Electron capture from He⁺ (n = 3) into Cl¹⁶⁺ (n = 17)

An electron in ℝ³ has H = −½Δ − 17/r_A − 2/r_B in atomic units, with A and B fixed R apart. In ξ = (r_A+r_B)/R and η = (r_B−r_A)/R, the level 18wπ of ClHe¹⁸⁺ has axial angular momentum m = 1, no node in ξ and 16 nodes in η, and 19xπ has one more in η (the names are those of the united atom). How close do their energies E come for 45 ≤ R ≤ 60?

Bounds are rounded outwards (lower ones down, upper ones up). Percentages and the tables' bounds on the gap come from the printed numbers.

A's n = 17 parabolic state with n₁ = 0, n₂ = 15 has E ≈ −1/2 − 2/R − 45/R² − 1062/R³, and B's n = 3 state with n₂ = 1 has E ≈ −2/9 − 17/R − 153/(4R²) + 153/(4R³). To order 1/R these uncertified curves meet at 15/(5/18) = 54.0, and with all their terms at 52.1. Their combinations have 15 + 1 = 16 or 17 nodes in η.

With E = −2p²/R², 2r_Ar_B(H−E) is the sum of X = −∂(ξ²−1)∂ + 1/(ξ²−1) + p²(ξ²−1) − 19Rξ on ξ > 1 and Y = −∂(1−η²)∂ + 1/(1−η²) + p²(1−η²) − 15Rη on |η| < 1. Both levels use X's lowest eigenvalue α, with Y's 17th or 18th β. Those never coincide, so 18wπ and 19xπ can't cross. As α + β grows with p and vanishes at a level, the level is above a trial energy exactly when α + β > 0 there. On Laguerre and Legendre series, X and Y are diagonal plus a sum of squares. Dropping the squares beyond a cut gives exact floors under α and β, and zeroing the coefficients beyond it gives ceilings.
At R = 50.9 and p = 27.26, 18wπ has α ≤ −898.3 and β ≤ 897.7, so α + β ≤ −0.6, and 19xπ has α ≥ −898.4 and β ≥ 898.7, so α + β ≥ 0.3. In Y, 743.1(1−η²) − 763.5η crests at η = −0.51 with the value 939.2, 41.5 above 18wπ's β ≈ 897.7, so the electron has to tunnel from B to A.

At 50.9, cuts at N Laguerre and L Legendre terms give:
N | L | 18wπ | 19xπ | apart by at least | time
3 | 33 | [−0.986, −0.568] | [−0.847, −0.528] | overlap | 20 ms
3 | 36 | [−0.788, −0.573] | [−0.746, −0.549] | overlap | 20 ms
4 | 39 | [−0.643, −0.573] | [−0.584, −0.565] | overlap | 30 ms
4 | 42 | [−0.5779, −0.5740] | [−0.5739, −0.5723] | 0.0001 | 30 ms
4 | 46 | [−0.57462, −0.57444] | [−0.57324, −0.57305] | 0.0012 | 30 ms
5 | 50 | [−0.57446, −0.57445] | [−0.57307, −0.57306] | 0.00138 | 30 ms

From 45 to 60 the two trade places. The last column has each one's probability (uncertified) of being on B's side of the crest in Y's potential.
R | 18wπ | 19xπ | gap ≤ | on B
45 | [−0.625, −0.624] | [−0.597, −0.596] | 0.029 | 0.95, 0.09
50 | [−0.5808, −0.5807] | [−0.5765, −0.5764] | 0.0044 | 0.94, 0.06
50.7 | [−0.5757, −0.5756] | [−0.5740, −0.5739] | 0.0018 | 0.71, 0.29
50.9 | [−0.574456, −0.574455] | [−0.573063, −0.573062] | 0.00140 | 0.44, 0.56
51.1 | [−0.5736, −0.5735] | [−0.5720, −0.5719] | 0.0017 | 0.18, 0.81
51.5 | [−0.5722, −0.5721] | [−0.5692, −0.5691] | 0.0031 | 0.04, 0.96
60 | [−0.555, −0.554] | [−0.518, −0.517] | 0.038 | <0.01, >0.99

A table says nothing between its rows, but the product RE falls as R grows, by the virial theorem. So on a stretch [x, y] the gap is at least (y × 19xπ's floor at y − x × 18wπ's ceiling at x)/y. For instance,
on [56.3, 60], (56.3×0.56 − 60×0.518)/60 ≥ 0.00746;
on [54.1, 56.3], (54.1×0.565 − 56.3×0.538)/56.3 ≥ 0.00492;
on [52.9, 54.1], (52.9×0.568 − 54.1×0.552)/54.1 ≥ 0.00340;
on [50.929, 51.007], (50.929×0.5743 − 51.007×0.57248)/51.007 ≥ 0.000941;
on [50.853, 50.929], (50.853×0.5747 − 50.929×0.57291)/50.929 ≥ 0.000932;
on [50.768, 50.853], (50.768×0.5752 − 50.853×0.5733)/50.853 ≥ 0.000938;
on [47.1, 48.81], (47.1×0.6045 − 48.81×0.5806)/48.81 ≥ 0.00272;
on [45, 47.1], (45×0.624 − 47.1×0.588)/47.1 ≥ 0.00817.
19 stretches prove a gap of at least 0.000800, 39 stretches (1.8 s) prove 0.00130, and 69 stretches (3.1 s) prove 0.00137. So the least gap is in [0.00137, 0.00140], which fixes it to 2.2%; its top end is 0.63% of He⁺'s n = 3 binding energy.

The slopes of the two series differ by 15/R² − 13.5/R³ − 3301/R⁴ = 0.00520 at R = 50.9. With that, Landau–Zener theory (no bound) gives even odds of capture in one passage at the radial speed π(0.00140)²/(2 ln 2 × 0.00520) = 0.00085.